Raising a 2-RDM bound without knowing the answer: the valence electrons of BeN⁻ at 1.41 Å

BeN⁻, with its nuclei 1.41 Å apart along z. We keep 8 electrons in 8 atom-centred combinations of ROHF/cc-pVDZ orbitals of the triplet, and freeze the other 4. They are 1 = sp(Be→N), 2 = sp(N→Be), 3 = sp(N), 4 = px(Be), 5 = px(N), 6 = sp(Be), 7 = py(Be), 8 = py(N).

H = Σ h_pq E_pq + ½ Σ (pq|rs)(E_pq E_rs − δ_qr E_ps), where E_pq = a_p†a_q + b_p†b_q, and a and b annihilate up and down electrons. Our bounds are for this finite model, defined by these rounded integrals, with h_pq = h_qp, (pq|rs) = (qp|rs) = (rs|pq) and all others zero. Repulsion integrals under 8 were replaced by their mean field. All energies are in millihartree.
h11 = −2255, h22 = −4156, h33 = −3579, h44 = −1952, h55 = −3615, h66 = −1614, h77 = −1962, h88 = −3623, h12 = −536, h13 = −55, h16 = −38, h23 = −126, h26 = 208, h36 = 40, h45 = −29, h78 = −48
(11|11) = 379, (11|22) = 418, (11|33) = 331, (11|44) = 335, (11|55) = 364, (11|66) = 270, (11|77) = 338, (11|88) = 365, (22|22) = 902, (22|33) = 584, (22|44) = 322, (22|55) = 698, (22|66) = 237, (22|77) = 323, (22|88) = 701, (33|33) = 712, (33|44) = 258, (33|55) = 613, (33|66) = 191, (33|77) = 259, (33|88) = 613, (44|44) = 358, (44|55) = 290, (44|66) = 306, (44|77) = 323, (44|88) = 281, (55|55) = 700, (55|66) = 209, (55|77) = 281, (55|88) = 630, (66|66) = 372, (66|77) = 310, (66|88) = 209, (77|77) = 365, (77|88) = 290, (88|88) = 703
(12|12) = 14, (13|13) = 26, (14|14) = 51, (15|15) = 14, (16|16) = 11, (17|17) = 51, (18|18) = 14, (23|23) = 34, (25|25) = 108, (26|26) = 8, (28|28) = 109, (35|35) = 63, (38|38) = 62, (46|46) = 41, (47|47) = 19, (58|58) = 36, (67|67) = 43
(11|12) = 33, (11|13) = −40, (11|23) = −21, (11|26) = −15, (22|12) = 32, (22|13) = −17, (22|23) = −44, (22|26) = −53, (22|45) = −12, (22|78) = −8, (33|12) = 17, (33|13) = 43, (33|23) = 41, (33|26) = −31, (33|36) = −9, (33|45) = −17, (33|78) = −14, (44|12) = 18, (44|13) = −38, (44|23) = −14, (55|12) = 22, (55|13) = 16, (55|23) = 23, (55|26) = −38, (55|45) = −14, (55|78) = −10, (66|13) = −31, (66|16) = −24, (66|23) = −8, (66|26) = 19, (66|45) = −13, (66|78) = −11, (77|12) = 18, (77|13) = −39, (77|23) = −14, (88|12) = 22, (88|13) = 15, (88|23) = 23, (88|26) = −39, (88|45) = −13, (88|78) = −11
(12|13) = −10, (13|23) = 16, (14|15) = 18, (14|25) = 25, (14|34) = −12, (14|35) = 9, (14|46) = 28, (15|25) = 18, (15|35) = 14, (17|18) = 18, (17|28) = 25, (17|37) = −12, (17|38) = 8, (17|67) = 28, (18|28) = 18, (18|38) = 13, (25|34) = −10, (25|35) = 46, (25|56) = −8, (28|37) = −10, (28|38) = 46, (28|68) = −8, (46|56) = −8, (67|68) = −8

We want a good lower bound on the energy E of the lowest triplet, and will compare with a trial state only at the end. The variational 2-RDM (two-electron reduced density matrix) lower bound, or bootstrap, is a semidefinite program. Its unknowns are the one- and two-body moments (expectation values), and it minimizes ⟨H⟩ under conditions that the true state meets. The moments that it finds, the minimizer, need not be those of any state. They can be taken real, and averaged over spin rotations and the changes of orbitals' signs that leave H unchanged. For an open shell, averaging over rotations makes the program smaller but the bound weaker. We start with the sum rules ⟨N⟩ = 8, ⟨E_pq N⟩ = 8⟨E_pq⟩ and ⟨S²⟩ = 2, and with ⟨O†O⟩ ≥ 0 for every O that removes two electrons (the P condition), adds two (Q) or moves one (G). At each step we try further conditions, going on to larger ones, up to a limit, if none gains much. We shortlist them by their results, and from that list keep the cheapest that gains at least half as much as the best.

For orbital 1, say, α1 = a1†a1, β1 = b1†b1, α1′ = 1 − α1, n1 = E11, m1 = 2 − n1, q1 = n1 − 1, S1 is its spin, and s1 projects on single occupation. Numbers are computed in floating point unless they are called proved. Proved bounds are rounded outwards. Unproved energies and gains can be off by 1 in their last digit, as we round them so that they add up. Working uses the printed numbers, an expectation value given without working uses the unrounded moments, and a 0 may be a small number rounded.

Step 1. P, Q and G give −14445.509. We show a few of the moments, rounded, in units of 10⁻⁴.
moment | meaning | minimizer
q4 | excess electrons in px(Be) | −5352
q7 | excess electrons in py(Be) | −5125
q2 | excess electrons in sp(N→Be) | 4361
q1q2 | excess electrons in sp(Be→N) times excess electrons in sp(N→Be) | −5326
q7q8 | excess electrons in py(Be) times excess electrons in py(N) | −2398
q4q5 | excess electrons in px(Be) times excess electrons in px(N) | −2150
S1·S2 | spin correlation of sp(Be→N) and sp(N→Be) | −3229
S7·S8 | spin correlation of py(Be) and py(N) | −2359
S4·S5 | spin correlation of px(Be) and px(N) | −2133
E21 | an electron from sp(Be→N) to sp(N→Be) | 8529
E12E87 | electrons from sp(N→Be) to sp(Be→N) and from py(Be) to py(N) | 6428
E87 | an electron from py(Be) to py(N) | 6275

Erdahl's T1 condition is ⟨O†O + OO†⟩ ≥ 0 for any sum O of products of three annihilators. The three-body terms cancel. T2 is like T1, but for products of a creator followed by two annihilators. The negative eigenvalues of the whole T1 matrix, over spin orbitals, add up to −9375 in those units, with most weight on products of the orbitals 455 (4%), 345 (4%), 788 (4%) and 378 (4%). Those of T2 add up to −30368, led by 4†78 (2%), 7†78 (2%), 7†45 (2%) and 4†45 (2%).

To find the numbered tests, we scan thousands of simple inequalities at the minimizer, and pick a few that it breaks, favouring short ones with a large estimated gain.

(1) This tests the amplitude for moving an electron from px(Be) to px(N) with the T1 operators u = a4a5b5, v = a4b4a5 and w = a4a6b6, writing (u,v) for ⟨u†v + vu†⟩.
(u,u) = ⟨α4α5β5 + α4′α5′β5′⟩ = ⟨½ − ½ s5 + ½ q4q5⟩ = 5000 − ½(6946) + ½(−2150) = 452
(v,v) = ⟨α4β4α5 + α4′β4′α5′⟩ = ⟨½ − ½ s4 + ½ q4q5⟩ = 5000 − ½(4155) + ½(−2150) = 1847.5
(w,w) = ⟨α4α6β6 + α4′α6′β6′⟩ = ⟨½ − ½ s6 + ½ q4q6⟩ = 5000 − ½(9045) + ½(−727) = 114
(u,v) = ⟨b5†b4 − b5†b4α4 − b5†b4α5⟩ = ⟨−½ E54n5 + ½ E54m4⟩ = −½(2966) + ½(5267) = 1150.5
(u,w) = ⟨a6†b6†b5a5⟩ = ⟨½ E65²⟩ = ½(94) = 47
(v,w) = ⟨−a6†b6†b4a5⟩ = ⟨−½ E64E65⟩ = −½(182) = −91
For O = 2u − v − w, (O,O) = 4(452) + 1847.5 + 114 − 4(1150.5) − 4(47) + 2(−91) = −1202.5, which is impossible.

(2) X = −q4 − q5, or 2 less the electrons in px(Be) and px(N), takes integer values, so X² ≥ X.
⟨X⟩ = ⟨−q4 − q5⟩ = −(−5352) − 393 = 4959
⟨X²⟩ = ⟨2 − s4 − s5 + 2 q4q5⟩ = 20000 − 4155 − 6946 + 2(−2150) = 4599
⟨½X(X − 1)⟩ = ½(4599) − ½(4959) = −180, which is impossible.

Braces limit O to some orbitals. Three sets in braces give the orbitals for each of O's three factors. We can ask that a few orbitals have a positive reduced density matrix, with only the electron numbers and spins that the other orbitals can complete. Its higher moments are new unknowns, shared with any other condition on those orbitals. The Brillouin conditions are ⟨[H, E_pq]⟩ = 0, which holds in any eigenstate.
A condition's cost is its number of Lagrange multipliers: one for an equation or inequality, and r(r + 1)/2 for each spin block with r rows, which makes 6304 for P, Q and G. Its least eigenvalue is that of its matrix at the current minimizer, in the moments' units, with a row for each distinct product of operators. Its gain is the rise in the bound when we add it and solve again. A density matrix has a row for each allowed state. Higher moments are chosen to make the least eigenvalue as large as possible, even where kept conditions share them.
To search for good orbitals for a type of condition, we estimate the gains of many choices, solve with up to three of the most promising, and list the best. Other candidates may just take the orbitals of a numbered test. In all we solve with 14 conditions, and list 10.
condition | cost | least eigenvalue | gain
(2) alone | 1 | – | 0.214
(1) with any coefficients | 6 | −218 | 0.891
density matrix of {4,5} | 15 | −49 | 0.624
Brillouin conditions | 28 | – | 0.000
T2 on {4,5}†{7,8}{7,8} | 39 | −141 | 0.664
density matrices of {1,2,3} and {1,3,6} | 210 | −9.1 | 1.521
(1) for every choice of orbitals | 336 | – | 1.640
T1 on {4,6,7}{5,6,8}{4,5,7,8} | 721 | −225 | 3.875
T1 on {4,5,6,7,8} | 875 | −226 | 4.008
density matrix of {4,5,7,8} | 943 | −6.6 | 9.250
Nothing comes from the Brillouin conditions, since P, Q and G are the same in any orbitals, so that no rotation of the minimizer can lower its energy. We keep the density matrix of {4,5,7,8}, and the bound rises to −14436.259.

Step 2. The unit is now 10⁻³. From here on we mostly pick moments that have changed a lot, or that a test below depends on.
moment | meaning | last minimizer | minimizer
q8 | excess electrons in py(N) | 72 | 107
S4·S7 | spin correlation of px(Be) and py(Be) | 19 | 4
S5·S6 | spin correlation of px(N) and sp(Be) | 28 | 58
E21 | an electron from sp(Be→N) to sp(N→Be) | 853 | 854
E87 | an electron from py(Be) to py(N) | 628 | 649

The negative eigenvalues of T1 add up to −480, led by 678 (6%), 456 (6%), 567 (4%) and 668 (3%). Those of T2 add up to −1441, led by 3†66 (2%), 3†12 (2%), 1†12 (2%) and 2†12 (2%).

T2′ extends T2 by letting each of its two squares add its own single annihilators, on any of the same orbitals, to O.
We solve with 21 conditions, and list 12. From a long list like this one we also drop some at random, but never the best of all.
condition | cost | least eigenvalue | gain
density matrices of {1,2,3}, {1,2,6} and {1,3,6} | 315 | −0.74 | 2.019
T1 on {4,5}{7,8}{2,3,6} | 378 | −17 | 0.967
T2 on {1,2,3,6}†{2}{1,3,6} | 378 | −2.8 | 0.515
T1 on {4,5,6,7,8} | 875 | −11 | 0.527
T1 on {1,2,6,7,8} | 875 | −17 | 1.203
density matrix of {1,2,3,6} | 943 | −0.32 | 3.926
T2′ on {1,2,3}†{2,3,6}{1,2,3,6} | 1602 | −12 | 2.187
density matrices of {1,2,3,5} and {1,2,3,6} | 1886 | −0.32 | 5.326
T1 on {1,2,3,6,7,8} | 2695 | −19 | 3.345
T2 on {1,2}†{1,2,3,6,7,8}{1,2,3,6,7,8} | 3093 | −7.8 | 0.984
T2′ on {1,2,3,5}†{1,2,3,6}{2,3,5,6} | 6073 | −14 | 2.766
T1 on {1,2,3,5,6,7,8} | 6958 | −19 | 3.929
The last addition has cut the gain of T1 on {4,5,6,7,8} from 4.008 to 0.527. We keep the density matrix of {1,2,3,6}, and the bound rises to −14432.333.

Step 3.
moment | meaning | last minimizer | minimizer
q6 | excess electrons in sp(Be) | 53 | 36
S3·S7 | spin correlation of sp(N) and py(Be) | −9 | −4
S6·S8 | spin correlation of sp(Be) and py(N) | 24 | 29
E21 | an electron from sp(Be→N) to sp(N→Be) | 854 | 857
E87 | an electron from py(Be) to py(N) | 649 | 654

The negative eigenvalues of T1 add up to −370, led by 678 (7%), 456 (7%), 567 (5%) and 467 (4%). Those of T2 add up to −1064, led by 6†78 (2%), 7†67 (2%), 6†45 (2%) and 6†66 (2%).

A triangle inequality says that the probabilities of an occupation pattern on three spin orbitals and of its opposite have a nonnegative sum.
We solve with 7 conditions, and list 6.
condition | cost | least eigenvalue | gain
density matrices of {1,2,4}, {1,2,5}, {4,5,6} and {6,7,8} | 420 | −1.8 | 2.436
all triangle inequalities | 1120 | 4.5 | 0.000
T1 on {2,4,5,6,7,8} | 2695 | −16 | 1.127
T2 on {4,5,6,7,8}†{4,6,7}{2,5,6,8} | 8210 | −38 | 2.289
all of T1 | 15792 | −20 | 6.330
T2′ on {1,2,4,5,7,8}†{1,4,6,7}{2,5,6,8} | 24195 | −50 | 5.180
We keep all of T1, and the bound rises to −14426.003.

Step 4.
moment | meaning | last minimizer | minimizer
m3 | holes in sp(N) | 125 | 99
S6·S7 | spin correlation of sp(Be) and py(Be) | 78 | 66
S7·S8 | spin correlation of py(Be) and py(N) | −254 | −238
E21 | an electron from sp(Be→N) to sp(N→Be) | 857 | 859
E62 | an electron from sp(N→Be) to sp(Be) | −10 | −14

The negative eigenvalues of T2 add up to −218, led by 7†67 (5%), 4†46 (5%), 1†12 (3%) and 2†12 (3%).

We solve with 4 conditions, and list 3.
condition | cost | least eigenvalue | gain
Brillouin conditions | 28 | – | 0.000
density matrix of {1,6,7,8} | 943 | −0.15 | 0.837
T2 on {1,2,3,4,5,6}†{2,3,4,5,6}{1,2,3,4,5,6} | 26250 | −3.5 | 0.967
We keep the density matrix of {1,6,7,8}, and the bound rises to −14425.166.

We stop here, as the conditions' gains have become small next to their total so far.

How much is still missing? The bound has risen by 20.343, while the sum of T2's negative eigenvalues, in units of 10⁻³, has gone from −3037 to −210. But that sum can't see what T2 itself misses, so a small one doesn't mean a small gap. To know, we need an upper bound.
A configuration lists the number of electrons in each orbital. The upper bound comes from a trial state, here the lowest triplet eigenvector, at −14409.267. Its main configurations, with their weights rounded down, are 02201111 22.3%, 11201111 18.7%, 11201102 11.0%, 02201102 8.3%, 02210102 7.1%, 02210111 6.0%. So the gap was 36.242 and is now 15.899, with 56% of it closed.

These four additions cost 18621. Leaving out each addition in turn would lose 4.051, 2.146, 5.414 and 0.837. For comparison, P, Q and G would leave 22.737 with all of T1 at a cost of 15792, or 6.689 with all of T2′ at a cost of 164856.

For the member of the multiplet with Sz = S, which S₊ annihilates, instead of the average over rotations, P, Q and G alone would cost 18200 and leave an energy gap of 15.357.

For the conditions that we kept, the Lagrange multipliers write H as a constant plus terms with nonnegative expectation values (a sum-of-squares certificate, too long to print). Rounding them and the trial state, checking in exact arithmetic and rounding the result outwards proves −14425.167 ≤ E ≤ −14409.267.
Evaluating the certificate in the trial state shows where the remaining gap is, rounded so as to add up: 0.400 in P, 0.594 in Q, 5.615 in G, 1.875 in the density matrix of {4,5,7,8}, 1.092 in the density matrix of {1,2,3,6}, 5.581 in all of T1 and 0.742 in the density matrix of {1,6,7,8}.